The saturation field of the Kondo lattice model on the square lattice

Spin-½ electrons move on an infinite two-dimensional lattice. Each site i also has a localized spin ½, labelled i′. The bond vectors, in the lattice basis, are (1,0), (0,1). Each site has four bonds.

  H = −Σ_bonds t T_ij + Σ_sites J_K S_i·S_i′,

with T_ij = Σ_σ (c†_iσ c_jσ + h.c.) and S_i the spin at i. Here t = 1 and J_K = 4. There is n = 1 electron per site. A field adds −ω times the total Sᶻ. What is the least ω = ω_c at which the state with all spins up is a ground state?

Bounds are rounded outwards (lower ones down, upper ones up), and Lanczos's values of Δ up. Percentages come from the printed bounds.

A lower bound on ω_c. The polarized state cannot hop, and is an eigenstate of H with energy 1 per site. If one flipped spin changes H by Δ, a dilute gas of them wins for ω < −Δ. Apply 3 S⁻_i − S⁻_i′, summed over the cells R with phase exp(ik·R) at k = (π, π). Lanczos's recursion from this state has the diagonal elements −3.2, −242/265, ≈−2.9945, ≈−1.0904, ≈−2.8297 and squared couplings 16.96, 52540/2809, ≈15.717, ≈16.701. Numbers marked ≈ are rounded from exact fractions, which the later steps use. Two vectors give Δ = −109/53 − √(91809/70225 + 16.96) ≤ −6.3306, and further ones −8.0744, −8.8336 and −9.2317.
A larger basis has every configuration, up to translation, that H reaches in a few steps from a flip within one site. With 146 of them, the lowest Δ is about −4.000 at k = (0, 0), −5.107 at (0, π/2), −6.110 at (0, π), −5.921 at (π/3, π/3), −8.736 at (2π/3, 2π/3), −8.641 at (π, π/2) and −9.773 at (π, π). At k = (π, π) the proved bounds are:
steps | configurations | ω_c is at least
1 | 6 | 6.4721
2 | 14 | 8.1553
3 | 26 | 8.9068
4 | 42 | 9.2839
6 | 86 | 9.6274
9 | 182 | 9.8156
12 | 314 | 9.8905
The flip can also fall apart. A hole at k = (π, π) changes H by at most −5.0000, and a distant down electron at k = (0, 0) by at most −5.0000, so ω_c ≥ 10, which is better.

An upper bound. Spread the terms of one cell of H − ωSᶻ over equivalent places in a cluster operator h. The whole is then a positive sum of symmetric copies of h, so if all spins up is lowest in each, it is an exact ground state. The table has the least ω for which this was proved, with each type of term's total shared equally and with the shares optimized. Sites are named by position, so 10 is the site at (1,0).
row | sites | bonds | equal weights | optimized | excess over 10 | seconds
(a) | 00 01 | 1 | 10.247 | 10.247 | 2.5% | <0.1
(b) | 00 01 10 | 2 | 10.663 | 10.168 | 1.7% | 0.2
(c) | 00 01 10 11 | 4 | 10.128 | 10.128 | 1.3% | 0.5
(d) | 00 01 02 11 | 3 | 11.384 | 10.128 | 1.3% | 0.4

Row (a), with sites numbered from 1 as listed, has bonds 12. At ω = 10.25, take
  h = −2 T_12 + 4(S_1·S_1′ + S_2·S_2′)/2 − 10.25(Sᶻ_1 + Sᶻ_2)/2 − 10.25(Sᶻ_1′ + Sᶻ_2′)/2.
All spins up has −9.25. With Sᶻ lower by ½, 1, 3/2, … the lowest levels exceed that by about 0.06, 0.002, 3.54, 4.64, 8.67, 10.25, 15.44, 20.50. So ω_c ≤ 10.25. The table's 10.247 has a separate certificate, not shown, with less rounded coefficients.

Row (b) has bonds 12 13. At ω = 10.17, take
  h = −2(T_12 + T_13)/2 + 2.535 S_1·S_1′ + 1.465(S_2·S_2′ + S_3·S_3′)/2 − 5.424 Sᶻ_1 − 4.746(Sᶻ_2 + Sᶻ_3)/2 − 6.436 Sᶻ_1′ − 3.734(Sᶻ_2′ + Sᶻ_3′)/2.
All spins up has −9.17. The levels exceed that by about 0.03, 0.0008, 0.93, 1.47, 2.76, 3.35, 4.83, 6.22, 9.20, 11.33, 16.26, 20.34. So ω_c ≤ 10.17. The table's 10.168 has a separate certificate.

Row (c) has bonds 12 13 24 34. At ω = 10.13, take
  h = −2(T_12 + T_13 + T_24 + T_34)/4 + 4(S_1·S_1′ + S_2·S_2′ + S_3·S_3′ + S_4·S_4′)/4 − 10.13(Sᶻ_1 + Sᶻ_2 + Sᶻ_3 + Sᶻ_4)/4 − 10.13(Sᶻ_1′ + Sᶻ_2′ + Sᶻ_3′ + Sᶻ_4′)/4.
All spins up has −9.13. The levels exceed that by about 0.02, 0.0005, 0.96, 1.64, 2.61, 3.30, 4.63, 5.45, 7.17, 8.36, 10.21, 11.77, 13.62, 15.20, 17.74, 20.26. So ω_c ≤ 10.13. The table's 10.128 has a separate certificate.

Result: 10 ≤ ω_c ≤ 10.128. So no larger complex can lie more than 0.128 per flip below the best of the trial states. The upper bound comes from the separate certificate for row (c).